Heisenberg network of seven spins with a mode that reaches three spins

With Pauli matrices X, Y, Z, and no cut-off on the quanta, whose energy is the unit,
H = h + a†a + gV(a + a†), g = 0.5,
h = 0.5(X₁X₂ + Y₁Y₂ + Z₁Z₂ + X₂X₃ + Y₂Y₃ + Z₂Z₃ + X₂X₆ + Y₂Y₆ + Z₂Z₆ + X₂X₇ + Y₂Y₇ + Z₂Z₇ + X₃X₄ + Y₃Y₄ + Z₃Z₄ + X₄X₅ + Y₄Y₅ + Z₄Z₅ + X₅X₆ + Y₅Y₆ + Z₅Z₆),
V = Z₁ + Z₂ + Z₆.
Enclose the lowest energy E.

Bounds are rounded outwards (lower ones down, upper ones up). Gaps come from the printed numbers.

h has the lowest level −5.474. With |A|² = A†A, dropping |a + gV|² leaves h − 0.25V² ≥ −6.080, where
V² = 3 + 2(Z₁Z₂ + Z₁Z₆ + Z₂Z₆).
The bound ignores the commutators
C = [h, V] = i(X₂Y₃ − Y₂X₃ + X₂Y₇ − Y₂X₇ − X₅Y₆ + Y₅X₆),
D = [V, C] = −2(X₂X₃ + Y₂Y₃ + X₂X₇ + Y₂Y₇ + X₅X₆ + Y₅Y₆),
C†C = 6 − 2(Z₂Z₃ + Z₂Z₇ − X₃X₇ − Y₃Y₇ + Z₅Z₆) − 2(X₂Y₃X₅Y₆ − X₂Y₃Y₅X₆ − Y₂X₃X₅Y₆ + Y₂X₃Y₅X₆ + X₂X₅Y₆Y₇ − X₂Y₅X₆Y₇ − Y₂X₅Y₆X₇ + Y₂Y₅X₆X₇).

Eigenstates have ⟨[H, Va]⟩ = ⟨(C − V)a − gV²⟩ = 0. Adding cg times this and its adjoint turns the square into |a + g(1 − c)V − gcC|², and leaves h − g²[(1 + c²)V² − c(1 − c)D + c²C†C]. Its lowest level, a lower bound on E for any c, is at least −5.998 at c = 0.05, −5.945 at 0.1, −5.920 at 0.15, −5.924 at 0.2 and −5.958 at 0.25 (near the best of eleven values tried, 50 ms in all). For c = 0.15 the operator is
h − 0.255625V² + 0.031875D − 0.005625C†C = −0.800625 + 0.5(X₁X₂ + Y₁Y₂ + X₂X₆ + Y₂Y₆ + X₃X₄ + Y₃Y₄ + Z₃Z₄ + X₄X₅ + Y₄Y₅ + Z₄Z₅) − 0.01125(Z₁Z₂ + Z₂Z₆ + X₃X₇ + Y₃Y₇) − 0.51125(Z₁Z₆ − Z₂Z₃ − Z₂Z₇ − Z₅Z₆) + 0.43625(X₂X₃ + Y₂Y₃ + X₂X₇ + Y₂Y₇ + X₅X₆ + Y₅Y₆) + 0.01125(X₂Y₃X₅Y₆ − X₂Y₃Y₅X₆ − Y₂X₃X₅Y₆ + Y₂X₃Y₅X₆ + X₂X₅Y₆Y₇ − X₂Y₅X₆Y₇ − Y₂X₅Y₆X₇ + Y₂Y₅X₆X₇).

The adiabatic bound works with the coordinate q = (a + a†)/2 instead. The zero-point energy of an oscillator of frequency κ gives a†a ≥ (1 − κ²)q² − (1 − κ)/2, and what is left can be minimized at each q. The lowest level of h + qV is concave in q, so it lies above its chords, and its slope is at most 3 in size. At q = 0, ±0.25, …, ±1.75 it is at least −5.475, −5.637, −5.898, −6.244, −6.672, −7.173, −7.735, −8.342. With κ = 0.25 the worst piece is −4.96 − 1.712q + 0.9375q² − 0.375, at q ≈ 0.913, so E ≥ −6.117. A finer and wider grid gives −6.110 at κ = 0.25, and a coherent state at q = 0.8125 gives E ≤ −5.683.

Ritz gives −5.655 with 1 quantum, −5.736 with 2, −5.799 with 4 and −5.812000 with 8. From below, E ≥ x if every 128×128 pivot Fₙ = h + n − x − (n + 1)g²VFₙ₊₁⁻¹V is positive, where a completed square shows Fₙ ≥ n/2 for large n. With that and Ritz at 21 quanta, E is in [−5.8120659, −5.8120658] (0.6 s). Relative to the shift from h's level (≈ 0.338) the gaps are 79% (square), 32% (commutator) and 88% (adiabatic).

uncertified means | h | V² | D | C†C
lowest level at c = 0 | −5.13 | 3.81 | 7.66 | 10.41
at c = 0.15 | −5.09 | 3.95 | 7.39 | 10.46
Ritz state, with ⟨a†a⟩ ≈ 0.65 | −5.00 | 3.88 | 6.93 | 11.34

As g varies, with the lower bounds on the left:
g | square | commutator (c) | adiabatic (κ) | E | coherent state
0.125 | −5.501 | −5.491 (0.2) | −5.545 (0.92) | [−5.486, −5.485] | −5.477
0.25 | −5.583 | −5.544 (0.2) | −5.653 (0.75) | [−5.522, −5.521] | −5.489
0.375 | −5.748 | −5.656 (0.2) | −5.813 (0.55) | [−5.602, −5.601] | −5.525
0.5 | −6.080 | −5.920 (0.15) | −6.110 (0.25) | [−5.813, −5.812] | −5.683
0.75 | −7.986 | −7.854 (0.1) | −8.227 (0.05) | [−7.768, −7.767] | −7.738
1 | −11.602 | −11.525 (0.05) | −11.970 (0.05) | [−11.481, −11.480] | −11.471